Ground-state bootstrap of a Kerr oscillator with one-photon driving

A bosonic mode a has, with no cut-off on the number of quanta,
  H = 0.25a†³a³ − 0.5a†²a² − 2a†a − (a† + a) − 0.5(a†²a + a†a²).
Bound its lowest eigenvalue E₀ on both sides.

Bounds, including derived ones, are rounded outwards (lower ones down, upper ones up). Widths and growth factors come from the printed numbers, and keep two significant digits.

Means are taken in a ground state, averaged over complex conjugation, so they are real. The equation of motion is
  [a, H] = 0.75a†²a³ − a†a² − a†a − 0.5a² − 2a − 1
For y(m, n) = ⟨a†ᵐaⁿ⟩, stationarity is the recursion
  0.75(m − n) y(m + 2, n + 2) + 0.25(m − n)(3m + 3n − 7) y(m + 1, n + 1) − 0.5(m − 2n) y(m + 1, n) − 0.5(2m − n) y(m, n + 1) + 0.25(m − n)(m² + mn + n² − 5m − 5n − 4) y(m, n) + 0.5n(n + 1) y(m, n − 1) − 0.5m(m + 1) y(m − 1, n) = 0
Some of its first cases, as ⟨[O, H]⟩ = 0, are
  O = a: 0.75⟨a†²a³⟩ − ⟨a†a²⟩ − 0.5⟨a²⟩ − ⟨a†a⟩ − 2⟨a⟩ − 1 = 0
  O = a²: 1.5⟨a†²a⁴⟩ − 0.5⟨a†a³⟩ − ⟨a³⟩ − 2⟨a†a²⟩ − 5⟨a²⟩ − 3⟨a⟩ = 0
  O = a†a²: 0.75⟨a†³a⁴⟩ + 0.5⟨a†²a³⟩ − 1.5⟨a†²a²⟩ − 3⟨a†a²⟩ + ⟨a²⟩ − 3⟨a†a⟩ = 0
  O = a³: 2.25⟨a†²a⁵⟩ + 1.5⟨a†a⁴⟩ − 1.5⟨a⁴⟩ − 3⟨a†a³⟩ − 7.5⟨a³⟩ − 6⟨a²⟩ = 0
No operator lowers the ground energy, so ⟨O†[H, O]⟩ ≥ 0:
  O = a: −0.75⟨a†³a³⟩ + ⟨a†²a²⟩ + 1.5⟨a†a²⟩ + 2⟨a†a⟩ + ⟨a⟩ ≥ 0
  O = a†: 0.75⟨a†³a³⟩ + 1.25⟨a†²a²⟩ − 1.5⟨a†a²⟩ − 4⟨a†a⟩ − 3⟨a⟩ − 2 ≥ 0
  O = a†a: 0.5⟨a†a²⟩ + ⟨a⟩ ≥ 0
  O = a²: −1.5⟨a†⁴a⁴⟩ + 0.5⟨a†³a³⟩ + 3⟨a†²a³⟩ + 5⟨a†²a²⟩ + 3⟨a†a²⟩ ≥ 0
  O = a†²: 1.5⟨a†⁴a⁴⟩ + 11.5⟨a†³a³⟩ − 3⟨a†²a³⟩ + 10⟨a†²a²⟩ − 17⟨a†a²⟩ − 23⟨a†a⟩ − 16⟨a⟩ − 10 ≥ 0

For a short certificate, H equals −17.2 + v†Gv, where the positive pivots of G's Gaussian elimination show that it is a sum of squares:
  v = (a†a², a†a, a, 1), G = [0.25, 0, −0.513, −0.892; 0, 0.276, 0.392, −1.96; −0.513, 0.392, 1.644, −1; −0.892, −1.96, −1, 17.2], pivots ≈ 0.25, 0.28, 0.035, 0.036
So E₀ ≥ −17.2.

By themselves, squares O†O with O above degree 3 add nothing, since their leading terms can't cancel. They count in the rows that impose both ⟨O†O⟩ ≥ 0 and ⟨O†[H, O]⟩ ≥ 0. The table has the least and greatest ⟨H⟩ that the constraints allow, for all O up to a degree, from exactly checked semidefinite duals. The width between them is relative to 4.26, the best upper bound's gain over the best coherent state, whose energy is about −12.711.

constraints | free moments | lower | upper | width | seconds
squares only | 15 | −16.9703 | none | — | 0.02
both, degree 3 | 17 | −16.9703 | −16.68 | 0.068 | 0.06
both, degree 4 | 22 | −16.9691740 | −16.969128 | 1.1×10⁻⁵ | 0.1
both, degree 5 | 27 | −16.96917092 | −16.96917091 | 2.3×10⁻⁹ | 0.2

A trial state with 70 oscillator states gives E₀ ≤ −16.96917091. With constraints left out at degree 4, each bound's distance from the opposite end of the best interval, [−16.96917092, −16.96917091], grows by the factor in brackets:

restriction | lower | upper
O above degree 3 only annihilates | −16.96953 (×120) | −16.72 (×5800)
O above degree 3 has at most one creation operator | −16.96931 (×45) | −16.936 (×770)
⟨O†[H, O]⟩ ≥ 0 only to degree 3, stationarity kept | −16.969213 (×14) | −16.9645 (×110)
⟨O†O⟩ only to degree 3 | −16.96935 (×58) | −16.947 (×520)

With ⟨H⟩ at most the trial state's energy, the constraints bound other means, beside uncertified values.

mean of | certified at degree 4 | an optimum with squares only
a†a | [4.37240, 4.37244] | 4.37
a†²a² | [15.59586, 15.59612] | 15.60
a† + a | [3.79661, 3.79664] | 3.80
a†² + a² | [5.45863, 5.45868] | 5.45

The best coherent state, rounded to a = 1.8, gives E₀ ≤ −12.657. On the Fock states |2⟩, |3⟩, |4⟩, |5⟩, |6⟩,
  H = [−5, −2√3, 0, 0, 0; −2√3, −7.5, −5, 0, 0; 0, −5, −8, −3√5, 0; 0, 0, −3√5, −5, −3.5√6; 0, 0, 0, −3.5√6, 3],
and the vector (0.18, 0.61, 1, 0.84, 0.37) gives E₀ ≤ −16.70. The ratio ⟨a†²a²⟩/⟨a†a⟩² is in [0.8157, 0.8158], so the number distribution is narrower than Poisson's. The variance of a + a† is in [0.7889, 0.7894], below the vacuum's 1.